Umbrella motion of formyl iodide

Let x measure the pyramidal distortion at C in formyl iodide (SMILES O=CI), as mass-weighted distance from planarity along a relaxed path, in units of 0.66 √u Å. In cm⁻¹, on the whole line,

H = −38.7 d²/dx² + V, V = 4824x² − 446x⁴ + 39x⁶.

V was fitted to CCSD(T)/def2-TZVPP energies for |x| ≤ 1.4 (rms error 1 cm⁻¹); the rounded numbers define H. Bound the lowest even and odd levels, E₀ and E₁, and their difference δ. All claims are about this model, not about experiment.

Bounds, including derived ones and any figure marked "at most", are rounded outwards (lower ones down, upper ones up). Widths, ratios and the percentage come from the printed numbers.

V has a single minimum, at x = 0, with harmonic quantum 864.1. A tangent to V as a function of x² is an oscillator that lies under it:

V ≈ −0.13 + 3548.92x² + (0.004 + 39x²)(x² − 5.718)².

Dropping the last term gives E₀ ≥ 370.4, from −0.13 + √(38.7·3548.92). That falls short of the best upper bound below by 14% of the zero-point energy, 429.4. The tangent at x² = 5.718 gives E₁ ≥ 1111.6, from −0.13 + 3√(38.7·3548.92).

Bazley and Fox keep part of what was dropped: R² ≥ RPR for any projector P. For that take

V = −5434.198 + 4388.77x² + (107.8 + 39x²)(x² − 7.1)².

Its oscillator has states |n⟩ at −5434.198 + 412.123(2n + 1), and R = x² − 7.1 has ⟨n|R|n⟩ = 0.04695(2n + 1) − 7.1 and ⟨n + 2|R|n⟩ = 0.04695√((n + 1)(n + 2)). The rest of V is 107.8R² + 39(xR)². With P on the first N states of a given parity (in the last square, on x times those), only finitely many levels move. For N = 1, R|0⟩ = −7.053|0⟩ + 0.0664|2⟩ and xR|1⟩ = −1.508|0⟩ − 2.089|2⟩ + 0.04984|4⟩, so the even block is

[429.2, 72.4, −2.9; 72.4, −3202.9, −4.1; −2.9, −4.1, −1725.0],

with lowest eigenvalue at least −3205; the first unmoved even level is −76.60. The smaller of the two bounds E₀, and is still below the tangent bound. Upper ends in the table are Ritz values in the same N + 2 states.

N | E₀ | E₁ | δ | width/final δ | time
1 | [−3205, 430] | [−2391, 1283] | [−2821, 4488] | 8.6 | 7 ms
2 | [−1416, 430] | [−611, 1283] | [−1041, 2699] | 4.4 | 7 ms
3 | [348, 430] | [1147, 1283] | [717, 935] | 0.26 | 100 ms
4 | [429.4065503, 429.4065530] | [1282.883048, 1282.883067] | [853.47649, 853.47652] | 3.5×10⁻⁸ | 9 ms
5 | [429.406552932, 429.406552949] | [1282.88306606, 1282.88306620] | [853.47651, 853.47652] | 1.2×10⁻⁸ | 10 ms

The two brackets separate at N = 3. At N = 2 the lower bound on E₀ is off by at most 1900 and the upper one by at most 0.60. The last row also gives E₂ in [2125.7274, 2125.7275] and E₃ in [2958.0372, 2958.0374]. So the fundamental of formyl iodide is 0.9877 times the harmonic one, and the next spacing, in [842.84433, 842.84444], is provably smaller than δ.

With the same V and other masses, and R chosen afresh for each:

change | kinetic coefficient | N | E₀ | δ | lower end/853.47651
D for H throughout | 28 | 5 | [365.589, 365.590] | [727.31, 727.32] | 0.852
T for H throughout | 24.1 | 5 | [339.302, 339.303] | [675.27, 675.28] | 0.791

Gaps and ratios use the printed bounds unless stated. Intermediate decimals and uncertified values are each rounded from full precision. The final bounds are the row N = 5, and the worked block is the row N = 1.